Temple and Lehmann bounds for the attractive Hellmann potential in the s wave

In the continuum in three dimensions, H = −½∇² + V(r) in atomic units, with V(r) = −(1 + 4e^(−5r))/r. Bound the lowest level E with ℓ = 0, using N-term polynomials in r times r e^(−3.5r) or in r² times r e^(−2r²) as reduced radial functions. Errors are relative to the binding energy.

Bounds are rounded outwards (lower ones down, upper ones up), and Temple's parameter ρ is rounded down. Errors and the gap come from the printed numbers.

Temple's bound, E ≥ ⟨H⟩ − σ²/(ρ − ⟨H⟩) with σ² = ⟨H²⟩ − ⟨H⟩², follows from (H − E)(H − ρ) ≥ 0. It needs a ρ above ⟨H⟩ and no higher than the rest of this sector's spectrum. Interval arithmetic shows V ≥ 1.8 − 0.043808/sinh²(0.74r) − 2.0905 coth(0.74r). That Eckart potential, a constant plus ½[s(s − 1)α²/sinh²(αr) − bα coth(αr)] with α = 0.74, s = 0.8 and b = 5.65, adds ½[−b²/(2n + 2s)² − α²(n + s)²] to that constant for n nodes. It therefore has its second level at 1.8 + ½[−(5.65/3.6)² − 1.332²] ≈ −0.319, so take ρ = −0.4. For reference, node counting gives −2.2564736 < E < −2.2564735. The tables give the N-term Ritz upper bound, that state's variance and Temple bound, and Lehmann's lower bound. Brackets give errors from the middle of the node count's interval.

For u = r e^(−3.5r), Hu/u = 2.5/r − 6.125 − 4e^(−5r)/r. ⟨1/r⟩ = 7/2 = 3.5 and ⟨e^(−5r)/r⟩ = 343/288 ≈ 1.190972, so ⟨H⟩ ≈ −2.13889. The square is 6.25/r² − 30.625/r + 37.515625 − 20e^(−5r)/r² + 49e^(−5r)/r + 16e^(−10r)/r², so ⟨H²⟩ ≈ 153.1250 − 107.1875 + 37.5156 − 285.8333 + 58.3576 + 161.4118 ≈ 17.389 and σ² ≈ 12.814. Temple subtracts 12.814/1.7389 ≈ 7.369.
With u normalized and ru added, the matrices of 1, H and H² are S ≈ [[1, 0.428571], [0.428571, 0.244898]], H ≈ [[−2.13889, −0.918981], [−0.918981, −0.127067]] and G ≈ [[17.3892, 12.5978], [12.5978, 11.9861]]. From the unrounded entries, Ritz's equation is λ² − 2.23476λ − 9.35484 ≈ 0. Lehmann's bound, the best Temple bound in the span, is the root below ρ of det(G − ρH − λ(H − ρS)), here λ² − 5.80436λ − 93.9654 ≈ 0.
N | Ritz | its σ² | its Temple bound | Lehmann
1 | −2.138 (5.3%) | 12.8 | −9.51 (321%) | −9.51 (321%)
2 | −2.138 (5.3%) | 12.87 | −9.55 (323%) | −7.22 (220%)
3 | −2.2483 (0.36%) | 2.476 | −3.59 (59%) | −2.62 (16%)
4 | −2.2522 (0.19%) | 1.24 | −2.93 (30%) | −2.40 (6.4%)
6 | −2.25621 (0.012%) | 0.134 | −2.329 (3.2%) | −2.267 (0.47%)
8 | −2.256451 (0.0010%) | 0.0164 | −2.2653 (0.39%) | −2.2575 (0.045%)
At N = 8 (70 ms), the Ritz state's innermost 1% of probability carries 90% of σ², and its outermost 1% carries under 1%. The node count's ρ = −0.22 would take Lehmann's bound to −2.25732 (0.038%).

For u = r e^(−2r²), Hu/u = −1/r + 6 − 8r² − 4e^(−5r)/r. ⟨1/r⟩ = 4/√π ≈ 2.256758, ⟨r²⟩ = 3/8 = 0.375 and ⟨e^(−5r)/r⟩ ≈ 0.4176438, so ⟨H⟩ ≈ −0.927333. The square is 1/r² − 12/r + 36 + 16r − 96r² + 64r⁴ + 8e^(−5r)/r² − 48e^(−5r)/r + 64r e^(−5r) + 16e^(−10r)/r², so ⟨H²⟩ ≈ 8.00 − 27.08 + 36.00 + 9.03 − 36.00 + 15.00 + 23.54 − 20.05 + 2.41 + 26.98 ≈ 37.83 and σ² ≈ 36.97. Temple subtracts 36.97/0.5273 ≈ 70.11.
Adding r²u gives S ≈ [[1, 0.375], [0.375, 0.234375]], H ≈ [[−0.927333, −0.339844], [−0.339844, 0.199474]] and G ≈ [[37.8334, 2.9219], [2.9219, 3.08309]]. From the unrounded entries, Ritz's equation is λ² − 2.52815λ − 3.20505 ≈ 0. Lehmann's is λ² + 54.4130λ − 580.736 ≈ 0.
N | Ritz | its σ² | its Temple bound | Lehmann
1 | −0.927 (59%) | 36.97 | −71.1 (3050%) | −71.1 (3050%)
2 | −0.927 (59%) | 37.4 | −71.9 (3090%) | −63.6 (2720%)
3 | −1.404 (38%) | 42.3 | −43.6 (1830%) | −31.3 (1290%)
4 | −1.435 (36%) | 47.65 | −47.5 (2010%) | −29.6 (1210%)
6 | −1.637 (27%) | 56.4 | −47.3 (2000%) | −23.2 (928%)
8 | −1.756 (22%) | 63.1 | −48.3 (2040%) | −20.1 (791%)
At N = 8 (1.7 s), the Ritz state's innermost 1% of probability carries 82% of σ², and its outermost 1% carries 1%.

With ρ = −0.4, the tables give at best −2.2575 ≤ E ≤ −2.256451, a gap of 0.046%.